Lowest level of a polyomino of 18 squares with repulsive walls

· · A · B · ·
· C D E F G ·
· H I J K L M
N O P Q R · ·

In the union of these 18 unit squares, a particle has the energy ∫|∇ψ|² + ∮αψ², so that ∂ψ/∂n + αψ = 0 on the boundary. Here α = 2 on every wall. Bound the lowest eigenvalue λ, in the continuum. How does λ respond to a change of one wall?

Bounds are rounded outwards (lower ones down, upper ones up). Gaps come from the printed bounds.

A constant ψ gives λ ≤ (2×24)/18 = 8/3. Along a straight run of squares, the energy per unit probability is at least the lowest level of an interval with the same length and end coefficients.

direction | runs | length | α at the ends | level ≥
along x | A, B | 1 | 2, 2 | 2.9606
along x | CDEFG, NOPQR | 5 | 2, 2 | 0.2761
along x | HIJKLM | 6 | 2, 2 | 0.2023
along y | ADIP, BFKR | 4 | 2, 2 | 0.3997
along y | CHO, EJQ | 3 | 2, 2 | 0.6319
along y | GL | 2 | 2, 2 | 1.1596
along y | M, N | 1 | 2, 2 | 2.9606

No square's two runs are cheaper than I's, so slicing gives λ ≥ 0.602.

From above, try a piecewise bilinear ψ with these corner values:

 ·  ·  1  1  1  1  ·  ·
 ·  2  7  8  7  5  2  ·
 ·  6 15 20 18 12  4  0
 0  5 15 20 17  8  2  1
 1  3  6  8  7  3  ·  ·

Summed over A to R, ∫|∇ψ|² = (256 + 160 + 526 + 670 + 808 + 598 + 328 + 544 + 150 + 40 + 384 + 352 + 48 + 84 + 484 + 744 + 754 + 616)/6 = 3773/3 and ∫ψ² = (778 + 520 + 2284 + 5956 + 6724 + 4264 + 1348 + 4054 + 11100 + 12676 + 6996 + 1696 + 132 + 222 + 2122 + 5772 + 6460 + 3058)/36 = 38081/18. The integral of ψ² is 1373/3 where α = 2. So λ ≤ 39114/38081 ≤ 1.028.

Hersch's method gives each shared edge its own number p, and adds p∫ψ² over that edge to the energy on one side and −p∫ψ² on the other, which changes nothing in total. Each square then separates into intervals with these Robin coefficients at their ends (α at walls), and λ is at least the lowest square's level. The table gives each interval's two coefficients and its ground state, with rounded constants and coordinates measured within the square, and adds up the exact levels, each rounded down.

square | x ends: ground state | y ends: ground state | level ≥
A | (2, 2): cos(1.72x − 0.86) | (−1.45, 2): sinh(1.42(1−y) + 0.89) | 2.9606 − 2.0214 = 0.9392
B | (2, 2): cos(1.72x − 0.86) | (−1.45, 2): sinh(1.42(1−y) + 0.89) | 2.9606 − 2.0214 = 0.9392
C | (2, −0.545): sin(0.494x + 0.24) | (−0.298, 2): sin(0.833(1−y) + 0.39) | 0.2444 + 0.6932 = 0.9376
D | (0.545, −0.027): cos(0.654x − 0.69) | (−0.301, 1.45): sin(0.714(1−y) + 0.46) | 0.4273 + 0.5101 = 0.9374
E | (0.027, 0.178): cos(0.443x − 0.061) | (−0.269, 2): sin(0.861(1−y) + 0.41) | 0.1962 + 0.7420 = 0.9382
F | (−0.178, 0.638): cos(0.547x + 0.31) | (−0.22, 1.45): sin(0.799(1−y) + 0.50) | 0.2995 + 0.6377 = 0.9372
G | (−0.638, 2): sin(0.243(1−x) + 0.12) | (−0.185, 2): sin(0.938(1−y) + 0.44) | 0.0590 + 0.8791 = 0.9381
H | (2, −0.476): sin(0.613x + 0.30) | (0.291, 0.298): cos(0.749y − 0.37) | 0.3760 + 0.5611 = 0.9371
I | (0.476, −0.074): cos(0.568x − 0.70) | (0.348, 0.301): cos(0.784y − 0.42) | 0.3225 + 0.6149 = 0.9374
J | (0.074, 0.284): cos(0.581x − 0.13) | (0.365, 0.269): cos(0.775y − 0.44) | 0.3377 + 0.6000 = 0.9377
K | (−0.284, 0.825): sin(0.509(1−x) + 0.55) | (0.519, 0.22): cos(0.823y − 0.56) | 0.2591 + 0.6780 = 0.9371
L | (−0.825, 1.45): sinh(0.689(1−x) + 0.52) | (2, 0.185): sin(1.19y + 0.54) | −0.4753 + 1.4133 = 0.9380
M | (−1.45, 2): sinh(1.42(1−x) + 0.89) | (2, 2): cos(1.72y − 0.86) | −2.0214 + 2.9606 = 0.9392
N | (2, −1.45): sinh(1.42x + 0.89) | (2, 2): cos(1.72y − 0.86) | −2.0214 + 2.9606 = 0.9392
O | (1.45, −0.465): sin(0.483x + 0.32) | (2, −0.291): sin(0.840y + 0.40) | 0.2330 + 0.7050 = 0.9380
P | (0.465, −0.061): cos(0.575x − 0.68) | (2, −0.348): sin(0.779y + 0.37) | 0.3301 + 0.6072 = 0.9373
Q | (0.061, 0.327): cos(0.600x − 0.10) | (2, −0.365): sin(0.760y + 0.36) | 0.3602 + 0.5774 = 0.9376
R | (−0.327, 2): sin(0.802(1−x) + 0.38) | (2, −0.519): sin(0.543y + 0.27) | 0.6436 + 0.2946 = 0.9382

Hence λ ≥ 0.9371, set by H and K. Subdividing tightens this. Each row below uses the optimal p on its grid for the lower bound, and Rayleigh–Ritz with piecewise biquadratic functions for the upper one. Graded parts grow as 1:3:5:… from both ends.

parts per side | numbers p | functions | lower | upper | gap/upper | time
1 | 24 | 97 | 0.9376 | 0.9471 | 1.0% | 10 ms
2 equal | 120 | 337 | 0.9409 | 0.9455 | 0.49% | 20 ms
4 graded | 528 | 1249 | 0.9437 | 0.9450 | 0.14% | 60 ms
8 graded | 2208 | 4801 | 0.94451 | 0.94483 | 0.034% | 0.2 s
16 graded | 9024 | 18817 | 0.944735 | 0.944815 | 0.0085% | 1.3 s

With a single wall changed, the same two methods give these enclosures of λ, for seven of the 18 walls.

wall | α | lower | upper
top of M | 2 → 0 | 0.9389 | 0.9391
top of G | 2 → 0 | 0.9184 | 0.9187
right of M | 2 → 0 | 0.9434 | 0.9437
top of E | 2 → 0 | 0.8348 | 0.8356
left of CH | 2 → 0 | 0.8027 | 0.8032
top of B | 2 → 0 | 0.9402 | 0.9405
right of B | 2 → 0 | 0.9290 | 0.9293